Casimir bounds for Fe₁₅ as a 15-site fragment of the kagome lattice

All 15 sites are Fe³⁺ (s = 5/2). H = Σ J Sᵢ·Sⱼ over 20 bonds (model values, cm⁻¹):
J = 10 on the path 8–9–…–12, 1–2, 1–3, 2–3, 3–5, 3–6, 4–5, 4–8, 5–6, 5–8, 6–7, 8–10, 10–13, 11–13, 13–14, 13–15, 14–15
Bound E₀, the lowest of its 4.7×10¹¹ energies, by splitting H into solvable pieces.

Bounds are rounded outwards (lower ones down, upper ones up). Gaps, the slack and its shares come from the printed numbers.

If H is a sum of pieces, E₀ is at least the sum of their lowest eigenvalues. S(A) sums the spins on the sites A, so S(A)² = Σ s(s+1) + 2Σ Sᵢ·Sⱼ. Two such spins of sizes a and b, coupled to c (written a ⊗ b → c), have S(A)·S(B) = [c(c+1) − a(a+1) − b(b+1)]/2. Images are under the 8 symmetries generated by (14 15), (1 2) and (1 14)(2 15)(3 13)(4 9)(5 10)(6 11)(7 12).

Minimizing each bond, E₀ ≥ −20×10×(5/2)×(5/2 + 1) = −1750. That would need S₃·S(1,2,5,6) = −4×8.75 = −35, below its minimum −27.5.

A star is a site with some of its neighbours. A linear program shares the couplings among stars:
  5 S₈·S(4,5,9,10) ≥ −5×(5/2)×(10 + 1) = −137.5
  5 S₃·S(1,2,5) ≥ −5×(5/2)×(15/2 + 1) = −106.25; likewise S₁₃·S(10,14,15)
  5 S₅·S(3,4,8) ≥ −5×(5/2)×(15/2 + 1) = −106.25; likewise S₁₀·S(8,9,13)
  10 S₆·S(3,5,7) ≥ −10×(5/2)×(15/2 + 1) = −212.5; likewise S₁₁·S(10,12,13)
  5 S₁·S(2,3) ≥ −5×(5/2)×(5 + 1) = −75; likewise S₂·S(1,3), S₁₄·S(13,15) and S₁₅·S(13,14)
  5 S₄·S(5,8) ≥ −5×(5/2)×(5 + 1) = −75; likewise S₉·S(8,10)
Pairs in several pieces get their full J: 2×5 = 10 on 1–2, 1–3, 3–5, 4–5, 4–8, 5–8 (and pairs equivalent by symmetry). So E₀ ≥ −137.5 − 2×106.25 − 2×106.25 − 2×212.5 − 4×75 − 2×75 = −1437.5. No weights do better: ⟨Sᵢ·Sⱼ⟩ = −8.125 on 1–2, 14–15; −6.875 on 1–3, 2–3, 13–14, 13–15; −7.5 on 3–5, 4–5, 4–8, 8–9, 9–10, 10–13; −6.25 on 3–6, 5–6, 5–8, 8–10, 10–11, 11–13; −8.75 on 6–7, 11–12 obeys all such inequalities at this energy. But it makes S(1,2,3)² = 26.25 + 2×(−8.125 − 2×6.875) = −17.5, below its minimum 0.75.

Adding triangles:
  5 S(1,2,3)² ≥ 5×(1/2)×(3/2) = 3.75; likewise S(13,14,15)²
  5 S(3,5,6)² ≥ 5×(1/2)×(3/2) = 3.75; likewise S(10,11,13)²
  5 S(4,5,8)² ≥ 5×(1/2)×(3/2) = 3.75; likewise S(8,9,10)²
  10 S₆·S₇ ≥ −10×(5/2)×(5/2 + 1) = −87.5; likewise S₁₁·S₁₂
Subtract the squares' s(s+1) terms, 90×8.75 = 787.5. So E₀ ≥ 2×3.75 + 2×3.75 + 2×3.75 − 2×87.5 − 787.5 = −940.

Any state's mean energy bounds E₀ from above. A collinear state with 2, 6, 8, 11, 13 down frustrates 1–3, 3–5, 4–5, 9–10, 11–13, 14–15 and gives −14×62.5 + 6×62.5 = −500. In a coupled state Sᵢ acts as gᵢS(A) (projection theorem), with g = 1 at first. Joining A to B adds the energy K times the product S(A)·S(B), where K = Σ J gᵢgⱼ over the bonds between them:
  Align S(4,6) to 5: g = 1/2.
  Align S(9,13) to 5: g = 1/2.
  S₁ with S₂, 5/2 ⊗ 5/2 → 1: product (2 − 8.75 − 8.75)/2 = −7.75, K = 10, energy −77.5; g scales by 1/2 and 1/2.
  S₁₄ with S₁₅, 5/2 ⊗ 5/2 → 2: product (6 − 8.75 − 8.75)/2 = −5.75, K = 10, energy −57.5; g scales by 1/2 and 1/2.
  S(4,6) with S₇, 5 ⊗ 5/2 → 5/2: product (8.75 − 30 − 8.75)/2 = −15, K = 10×(1/2) = 5, energy −75; g scales by (30 − 15)/8.75 = 12/7 and −5/7.
  S(1,2) with S₃, 1 ⊗ 5/2 → 3/2: product (3.75 − 2 − 8.75)/2 = −3.5, K = 2×10×(1/2) = 10, energy −35; g scales by (2 − 3.5)/3.75 = −2/5 and 7/5.
  S(9,13) with S(14,15), 5 ⊗ 2 → 3: product (12 − 30 − 6)/2 = −12, K = 2×10×(1/2)×(1/2) = 5, energy −60; g scales by (30 − 12)/12 = 3/2 and −1/2.
  S(9,13,14,15) with S₁₀, 3 ⊗ 5/2 → 5/2: product (8.75 − 12 − 8.75)/2 = −6, K = 2×10×(3/4) = 15, energy −90; g scales by (12 − 6)/8.75 = 24/35 and 11/35.
  S(1,2,3) with S₈, 3/2 ⊗ 5/2 → 4: product (20 − 3.75 − 8.75)/2 = 3.75, K = 0, energy 0; g scales by (3.75 + 3.75)/20 = 3/8 and 5/8.
  S(4,6,7) with S₅, 5/2 ⊗ 5/2 → 2: product (6 − 8.75 − 8.75)/2 = −5.75, K = 2×10×(6/7) = 120/7, energy −690/7; g scales by 1/2 and 1/2.
  S(1,2,3,8) with S(4,5,6,7), 4 ⊗ 2 → 2: product (6 − 20 − 6)/2 = −10, K = 10×(1/2)×(21/40) + 10×(3/7)×(21/40) + 10×(3/7)×(5/8) + 10×(1/2)×(5/8) = 299/28, energy −1495/14; g scales by (20 − 10)/6 = 5/3 and −2/3.
  S(1…8) with S₁₁, 2 ⊗ 5/2 → 9/2: product (24.75 − 6 − 8.75)/2 = 5, K = 0, energy 0; g scales by (6 + 5)/24.75 = 4/9 and 5/9.
  S(9,10,13,14,15) with S₁₂, 5/2 ⊗ 5/2 → 5: product (30 − 8.75 − 8.75)/2 = 6.25, K = 0, energy 0; g scales by 1/2 and 1/2.
  S(1…8,11) with S(9,10,12,13,14,15), 9/2 ⊗ 5 → 1/2: product (0.75 − 24.75 − 30)/2 = −27, K = 10×(9/35)×(25/54) + 10×(11/70)×(25/54) + 10×(11/70)×(5/9) + 10×(1/2)×(5/9) + 10×(9/35)×(5/9) = 2645/378, energy −2645/14.
So E₀ ≤ −77.5 − 57.5 − 75 − 35 − 60 − 90 − 690/7 − 1495/14 − 2645/14 = −5525/7, with S = 1/2.

method | certified E₀ | relative gap to −842.88
20 bonds | ≥ −1750.00 | 108%
+ 69 stars | ≥ −1437.50 | 71%
+ 6 triangles | ≥ −940.00 | 12%
+ mixtures of S(A)², S(B)², S(A)·S(B) on pairs, ≤ 6 connected sites, stars or bicliques (0.9 s) | ≥ −926.09 | 9.9%
SDP, ⟨O†O⟩ ≥ 0 for O linear in the spins (43 moments, <0.1 s) | ≥ −962.51 | 14%
SDP, O quadratic (1771 moments, 3 s) | ≥ −863.40 | 2.4%
collinear | ≤ −500.00 | 41%
coupled | ≤ −789.28 | 6.4%
matrix-product state (80 multiplets kept, S = 1/2, 4 s) | ≤ −842.88 | 0

Uncertified ⟨Sᵢ·Sⱼ⟩, averaged over images, in the matrix-product state (coupled state in brackets): −5.75 (−6.75) on 1–2, −3.25 (−2.38) on 1–3, −3.94 (−3.56) on 3–5, −3.17 (−3.05) on 3–6, −5.18 (−4.71) on 4–5, −3.86 (−2.95) on 4–8, −3.35 (−3.64) on 5–6, −2.40 (−2.54) on 5–8, −7.99 (−7.50) on 6–7. The last split's slack, −842.88 + 940 = 97.12, divides among its pieces by how far their means in that state (from unrounded correlations) exceed their minima:
piece | mean | minimum | share with images
5 S(3,5,6)² | 26.6 | 3.75 | 47%
5 S(4,5,8)² | 16.8 | 3.75 | 27%
10 S₆·S₇ | −79.9 | −87.5 | 16%
5 S(1,2,3)² | 8.8 | 3.75 | 10%